Certifying the spin gap of a C₁₁H₁₁ cation with one hexagon in the Hubbard model

The neutral parent is C₁₁H₁₁, with the SMILES [CH2]C(=C)C(=C)c1ccccc1. Its 11 carbons, numbered in that order, have one π orbital each, and the 11 bonds are 1–2–3, 4–5, 6–7–8–9–10–11, 2–4, 4–6 and 6–11. The Hamiltonian is H = −t Σ hᵢⱼ + U Σ nᵢ↑nᵢ↓, where hᵢⱼ = Σσ (c†ᵢσ cⱼσ + h.c.) hops along a bond. Here t = 1 and U = 2, so energies are in units of t.

For 10 π electrons in this finite lattice model, E(S) is the lowest energy with total spin S. Which spin lies lowest, and by how much?

Bounds are rounded outwards (lower ones down, upper ones up). Gaps and percentages come from the rounded numbers.

The Hückel levels are ±2.251, ±1.795, ±1.161, ±1, ±0.603 and 0, so 10 free electrons close a shell below a gap of 0.603. Atom by atom, the frontier orbitals are (0.23, 0.14, 0.23, −0.38, −0.63, 0.26, 0.27, −0.10, −0.33, −0.10, 0.27) at −0.603 and (0.71, 0, −0.71, 0, 0, 0, 0, 0, 0, 0, 0) at 0. The table has the first four of the six possible spins.

S | multiplets | free electrons | E(S) ≤ (Lanczos vector)
0 | 60,984 | −13.62 | −9.670
1 | 98,010 | −13.02 | −9.512
2 | 45,375 | −11.41 | −8.384
3 | 8,470 | −9.25 | −6.946

The trial states suggest Δ = E(1) − E(0) ≈ 0.158, but a positive lower bound on Δ needs a lower bound on E(1) above −9.670. We minimize ⟨H⟩ over moments for which ⟨A†B⟩ is a positive semidefinite matrix, and verify the dual solution in interval arithmetic. The sector enters as ⟨A†Z⟩ = 0 for Z = Σnᵢ − 10 and the total Sᶻ − S and S⁺, which annihilate a multiplet's top state. Moments are averaged over the four permutations of the atoms that preserve H. Rung 0 draws A and B from 1, cᵢσ, nᵢ, nᵢ↑nᵢ↓, cᵢ↑cᵢ↓ and the spins Sᵢ, and each later rung adds a family, all together with adjoints, spin-rotated images and i ↔ j.

rung | added | moments | seconds | E(0) ≥ | E(1) ≥ | Δ ≥ | Δ ≤
0 | – | 237 and 431 | 0.5 | −13.620 | −13.017 | −3.347 | 4.108
1 | nᵢ↓cᵢ↑ on the 11 atoms | 330 and 617 | 0.7 | −10.332 | −10.032 | −0.362 | 0.820
2 | Sᶻᵢcⱼ↑ + S⁻ᵢcⱼ↓ on the 11 bonds | 627 and 1235 | 2.5 | −9.943 | −9.738 | −0.068 | 0.431
3 | Sᶻᵢcₖ↑ + S⁻ᵢcₖ↓ on the 14 pairs i, k two bonds apart | 1216 and 2549 | 14 | −9.829 | −9.677 | −0.007 | 0.317
4 | c†ᵢσ cⱼσ′ and cᵢσ cⱼσ′ on the 11 bonds | 1490 and 3273 | 27 | −9.824 | −9.668 | 0.002 | 0.312
5 | nᵢcⱼ↑ on the 11 bonds | 2075 and 4483 | 67 | −9.807 | −9.638 | 0.032 | 0.295

Rung 4 is the first to prove Δ > 0, and the last bracket is 166% as wide as the expected gap. For the other spins, rung 1 without the condition on S⁺ gives E(S) ≥ −9.057 for all S ≥ 2. So the ground state is a singlet, and these bounds put every other spin at least 0.032 higher. The differences of each rung's two lower bounds, 0.300, 0.205, 0.152, 0.156 and 0.169 from rung 1 on, are only estimates. At rung 2, a rotation-invariant mixture with only ⟨S²⟩ ≥ 2 has 627 moments and gives E(1) ≥ −9.943, a loss of 0.205. Keeping Sᶻ = 1 but dropping the condition on S⁺ gives −9.738, with no loss at these digits.

Some uncertified moments at rung 5, beside the symmetry-averaged trial states', are:

moment | S = 0, optimum | S = 0, trial | S = 1, optimum | S = 1, trial
⟨Sᶻ₁⟩ | 0.000 | 0.000 | 0.297 | 0.309
⟨Sᶻ₂⟩ | 0.000 | 0.000 | −0.036 | −0.046
⟨Sᶻ₄⟩ | 0.000 | 0.000 | 0.018 | 0.017
⟨Sᶻ₅⟩ | 0.000 | 0.000 | 0.235 | 0.273
⟨Sᶻ₆⟩ | 0.000 | 0.000 | 0.036 | 0.034
⟨Sᶻ₇⟩ | 0.000 | 0.000 | 0.041 | 0.032
⟨Sᶻ₈⟩ | 0.000 | 0.000 | 0.005 | −0.009
⟨Sᶻ₉⟩ | 0.000 | 0.000 | 0.060 | 0.059
⟨h₁₂⟩ | 1.192 | 1.218 | 1.129 | 1.141
⟨h₂₄⟩ | 0.771 | 0.721 | 0.857 | 0.831
⟨h₄₅⟩ | 1.413 | 1.548 | 1.183 | 1.150
⟨h₄₆⟩ | 0.831 | 0.716 | 0.928 | 0.949
⟨h₆₇⟩ | 1.103 | 1.179 | 1.040 | 1.041
⟨h₇₈⟩ | 1.285 | 1.281 | 1.290 | 1.333
⟨h₈₉⟩ | 1.203 | 1.251 | 1.177 | 1.190
electrons per orbital at −1.161 | 1.897 | 1.912 | 1.881 | 1.926
electrons per orbital at −1.000 | 1.882 | 1.934 | 1.855 | 1.930
electrons per orbital at −0.603 | 1.568 | 1.861 | 1.077 | 0.975
electrons per orbital at 0.000 | 0.453 | 0.093 | 0.976 | 1.000

For other values of U the first rungs give these lower bounds on Δ.

U | E(0) ≤ | E(1) ≤ | difference | rung 1 | rung 2 | rung 3
1 | −11.447 | −11.093 | 0.354 | 0.187 | 0.285 | 0.307
4 | −7.271 | −7.280 | −0.009 | −1.160 | −0.578 | −0.452
8 | −5.151 | −5.140 | 0.011 | −1.659 | −0.834 | −0.650
16 | −3.755 | −3.748 | 0.007 | −1.848 | −0.875 | −0.662